A sum of squares for a cluster–Ising model on an open chain of four sites

Each site has a spin ½ with Pauli matrices X, Y, Z, and a string is a product of these. Enclose the lowest eigenvalue E₀ of
  (a) H = −X₁Z₂ − Z₁X₂Z₃ − Z₂X₃Z₄ − Z₃X₄ + X₁X₂ + 3X₂X₃ + X₃X₄
  (b) H = −2X₁Z₂ − 2Z₁X₂Z₃ − 2Z₂X₃Z₄ − 2Z₃X₄ + Z₁Z₂ + Z₂Z₃ + Z₃Z₄

Bounds are rounded outwards (lower ones down, upper ones up). Unless stated otherwise, percentages come from the rounded numbers as printed.

(a) Giving each term its own lowest eigenvalue, E₀ ≥ −9. The aim is to write the energy as a constant plus squares A†A, whose means cannot be negative. H is unchanged by the site permutation (1 4)(2 3). Average the ground state over the group that this generates, and write ≃ between operators that then have equal means. Then H ≃ −2X₁Z₂ − 2Z₁X₂Z₃ + 2X₁X₂ + 3X₂X₃. In A†A, two strings with real coefficients leave a cross term only if they commute, and a relative factor i reverses that. Take
  A₁ = 6 − Z₂X₃Z₄ + 2Z₃X₄ + 6X₃X₄ + 6iY₃ + 3iY₁Z₂ − 3iX₁Y₂X₃ − 3Z₂X₃ − 2Z₁X₂X₄
    A₁†A₁ = 144 − 12Z₂X₃Z₄ − 48Z₃X₄ + 96X₃X₄ − 36Z₂X₃ − 24Z₁X₂X₄ − 4Z₂Y₃Y₄ + 12Z₂Z₃Z₄ + 6X₁X₂Z₄ + 6Z₄ − 4Z₁Y₂X₃Y₄ + 12X₁Y₂Y₃X₄ − 8Z₁X₂Z₃ − 36Z₂X₄ − 6Z₁X₂X₃ + 36Y₁Z₂Y₃ + 36Z₂Z₃ + 18X₁X₂ ≃ 144 − 20Z₁X₂Z₃ − 48X₁Z₂ + 114X₁X₂ − 36Z₂X₃ − 24Z₁X₂X₄ − 4Y₁Y₂Z₃ + 12Z₁Z₂Z₃ + 6X₁X₂Z₄ + 6Z₁ − 4Y₁X₂Y₃Z₄ + 12X₁Y₂Y₃X₄ − 36X₁Z₃ − 6Z₁X₂X₃ + 36Y₁Z₂Y₃ + 36Z₂Z₃
  A₂ = 9Z₂ − 2Z₃ + 2X₄ + 6iX₁Y₂ + iY₂X₃ − 3iY₃X₄ − 2iZ₁Y₂Z₃ − 2X₃Z₄
    A₂†A₂ = 143 − 36Z₂Z₃ + 36Z₂X₄ + 108X₁X₂ + 18X₂X₃ − 36Z₁X₂Z₃ − 36Z₂X₃Z₄ − 8Z₃X₄ + 4Y₂Y₃ + 12X₃X₄ + 12X₁X₃ − 36X₁Y₂Y₃X₄ + 8Z₁Y₂Y₃Z₄ ≃ 143 − 36Z₂Z₃ + 36X₁Z₃ + 120X₁X₂ + 18X₂X₃ − 72Z₁X₂Z₃ − 8X₁Z₂ + 4Y₂Y₃ + 12X₁X₃ − 36X₁Y₂Y₃X₄ + 8Z₁Y₂Y₃Z₄
  A₃ = 9X₂ + 9X₃ + 2iX₁Y₂ − iX₂Y₃ + 3iY₃X₄ + 3iY₂X₃Z₄ − Z₁Z₃
    A₃†A₃ = 186 + 162X₂X₃ − 36X₁Z₂ − 54Z₂X₃Z₄ − 18Z₁X₂Z₃ + 18X₂Z₃ − 54Z₃X₄ + 12X₁Y₂Y₃X₄ + 12X₁X₃Z₄ + 4Y₁Y₂Z₃ − 6X₂X₄ − 6Z₂Z₃Z₄ + 2Z₁X₂X₃ − 18Y₂Z₃Y₄ − 6Z₁X₃X₄ + 6Z₁Y₂Y₃Z₄ ≃ 186 + 162X₂X₃ − 90X₁Z₂ − 72Z₁X₂Z₃ + 18Z₂X₃ + 12X₁Y₂Y₃X₄ + 12Z₁X₂X₄ + 4Y₁Y₂Z₃ − 6X₁X₃ − 6Z₁Z₂Z₃ + 2Z₁X₂X₃ − 18Y₁Z₂Y₃ − 6X₁X₂Z₄ + 6Z₁Y₂Y₃Z₄
Let W = A₁†A₁ + A₂†A₂ + 2A₃†A₃, and compare it with the energy term by term:
operator | coefficient in W | in 120H
X₁Z₂ | −48 − 8 + 2·(−90) = −236 | −240
Z₁X₂Z₃ | −20 − 72 + 2·(−72) = −236 | −240
X₁X₂ | 114 + 120 = 234 | 240
X₂X₃ | 18 + 2·162 = 342 | 360
Z₂X₃ | −36 + 2·18 = 0 | 0
Z₁X₂X₄ | −24 + 2·12 = 0 | 0
Y₁Y₂Z₃ | −4 + 2·4 = 4 | 0
Z₁Z₂Z₃ | 12 + 2·(−6) = 0 | 0
X₁X₂Z₄ | 6 + 2·(−6) = −6 | 0
Z₁ | 6 | 0
Y₁X₂Y₃Z₄ | −4 | 0
X₁Y₂Y₃X₄ | 12 − 36 + 2·12 = 0 | 0
X₁Z₃ | −36 + 36 = 0 | 0
Z₁X₂X₃ | −6 + 2·2 = −2 | 0
Y₁Z₂Y₃ | 36 + 2·(−18) = 0 | 0
Z₂Z₃ | 36 − 36 = 0 | 0
Y₂Y₃ | 4 | 0
X₁X₃ | 12 + 2·(−6) = 0 | 0
Z₁Y₂Y₃Z₄ | 8 + 2·6 = 20 | 0
1 | 144 + 143 + 2·186 = 659 | 0
So 120H ≃ W − 659 − 4X₁Z₂ − 4Z₁X₂Z₃ + 6X₁X₂ + 18X₂X₃ − 4Y₁Y₂Z₃ + 6X₁X₂Z₄ − 6Z₁ + 4Y₁X₂Y₃Z₄ + 2Z₁X₂X₃ − 4Y₂Y₃ − 20Z₁Y₂Y₃Z₄. As ⟨W⟩ ≥ 0 and no string's mean exceeds 1 in size, E₀ ≥ (−659 − 4 − 4 − 6 − 18 − 4 − 6 − 6 − 4 − 2 − 4 − 20)/120 = −737/120 ≥ −6.1417.

For an upper bound, take these blocks side by side (unnormalized, with Z = 1 on ↑):
  4|↑⟩ + 3|↓⟩ on site 1, with ⟨X₁⟩ = 24/25, ⟨Z₁⟩ = 7/25
  6|↑↑↑⟩ − 2|↑↑↓⟩ + 6|↑↓↑⟩ − 6|↑↓↓⟩ − 3|↓↑↑⟩ + 4|↓↑↓⟩ − 5|↓↓↑⟩ + 4|↓↓↓⟩ on sites 2, 3 and 4, with ⟨X₂⟩ = ⟨X₂X₃⟩ = ⟨X₃X₄⟩ = −80/89, ⟨Z₂⟩ = 23/89, ⟨X₂Z₃⟩ = 28/89, ⟨Z₃X₄⟩ = 32/89, ⟨Z₂X₃Z₄⟩ = 25/89
A term's mean is the product of its parts' means in the blocks. This gives ⟨H⟩ = −(24/25)·(23/89) − (7/25)·(28/89) − 25/89 − 32/89 + (24/25)·(−80/89) + 3·(−80/89) − 80/89 ≤ −5.4350.

Hence −6.1417 ≤ E₀ ≤ −5.4350, a gap of 13% of the trial energy's depth below the spectrum's mean (at 0). Numerically (uncertified) E₀ ≈ −5.8287, so the upper bound has 56% of the slack. Of the unrounded lower bound's slack in the ground state, in shares rounded to add up, the squares in turn hold 5%, 14%, 10%, and the leftover terms 71%.

(b) Term by term, E₀ ≥ −11. Average as before. Then H ≃ −4X₁Z₂ − 4Z₁X₂Z₃ + 2Z₁Z₂ + Z₂Z₃. Take
  A₁ = 9Z₁X₂Z₃ − iZ₁Y₂ − 4Z₁X₂X₄ + 2Z₁X₂Z₄ − 4Z₁Y₂Y₃Z₄
    A₁†A₁ = 118 + 18Z₂Z₃ − 72Z₃X₄ + 36Z₃Z₄ − 72Z₂X₃Z₄ − 8Z₂X₄ + 4Z₂Z₄ + 32Z₂Y₃Y₄ ≃ 118 + 18Z₂Z₃ − 72X₁Z₂ + 36Z₁Z₂ − 72Z₁X₂Z₃ − 8X₁Z₃ + 4Z₁Z₃ + 32Y₁Y₂Z₃
  A₂ = 8 + 2Z₂X₄ − Z₂Z₄ − 8Y₁Y₂Z₃
    A₂² = 133 + 32Z₂X₄ − 16Z₂Z₄ − 128Y₁Y₂Z₃ ≃ 133 + 32X₁Z₃ − 16Z₁Z₃ − 128Y₁Y₂Z₃
Let W = 4A₁†A₁ + A₂²:
operator | in W | in 72H
X₁Z₂ | 4·(−72) = −288 | −288
Z₁X₂Z₃ | 4·(−72) = −288 | −288
Z₁Z₂ | 4·36 = 144 | 144
Z₂Z₃ | 4·18 = 72 | 72
X₁Z₃ | 4·(−8) + 32 = 0 | 0
Z₁Z₃ | 4·4 − 16 = 0 | 0
Y₁Y₂Z₃ | 4·32 − 128 = 0 | 0
1 | 4·118 + 133 = 605 | 0
So 72H ≃ W − 605. As ⟨W⟩ ≥ 0, E₀ ≥ −605/72 ≥ −8.4028.

For an upper bound, start from the state with X₁Z₂ = Z₁X₂Z₃ = Z₃X₄ = Z₂X₃Z₄ = 1. With c = cos θ and s = sin θ, U = exp(iθG/2) has U†PU = cP + i·sPG if P anticommutes with G. Apply U in turn for
  G = Y₄, c₁ = 24/25, s₁ = −7/25
  G = Z₁Y₂, c₂ = 24/25, s₂ = −7/25
  G = Y₁, c₃ = 24/25, s₃ = −7/25
Only products of the fixed strings have nonzero means in the starting state, so ⟨X₁Z₂⟩ = c₃ = 24/25, ⟨Z₁X₂Z₃⟩ = c₂c₃ = 576/625, ⟨Z₂X₃Z₄⟩ = c₁c₂ = 576/625, ⟨Z₃X₄⟩ = c₁ = 24/25, ⟨Z₁Z₂⟩ = s₃ = −7/25, ⟨Z₂Z₃⟩ = s₂ = −7/25, ⟨Z₃Z₄⟩ = s₁ = −7/25. This gives ⟨H⟩ = −2·(24/25) − 2·(576/625) − 2·(576/625) − 2·(24/25) − 7/25 − 7/25 − 7/25 = −8.3664.

Hence −8.4028 ≤ E₀ ≤ −8.3664, a gap of 0.44% of the trial energy's depth below the spectrum's mean (at 0). Numerically E₀ ≈ −8.3768, so the lower bound has 71% of the slack. The squares hold 89%, 11%.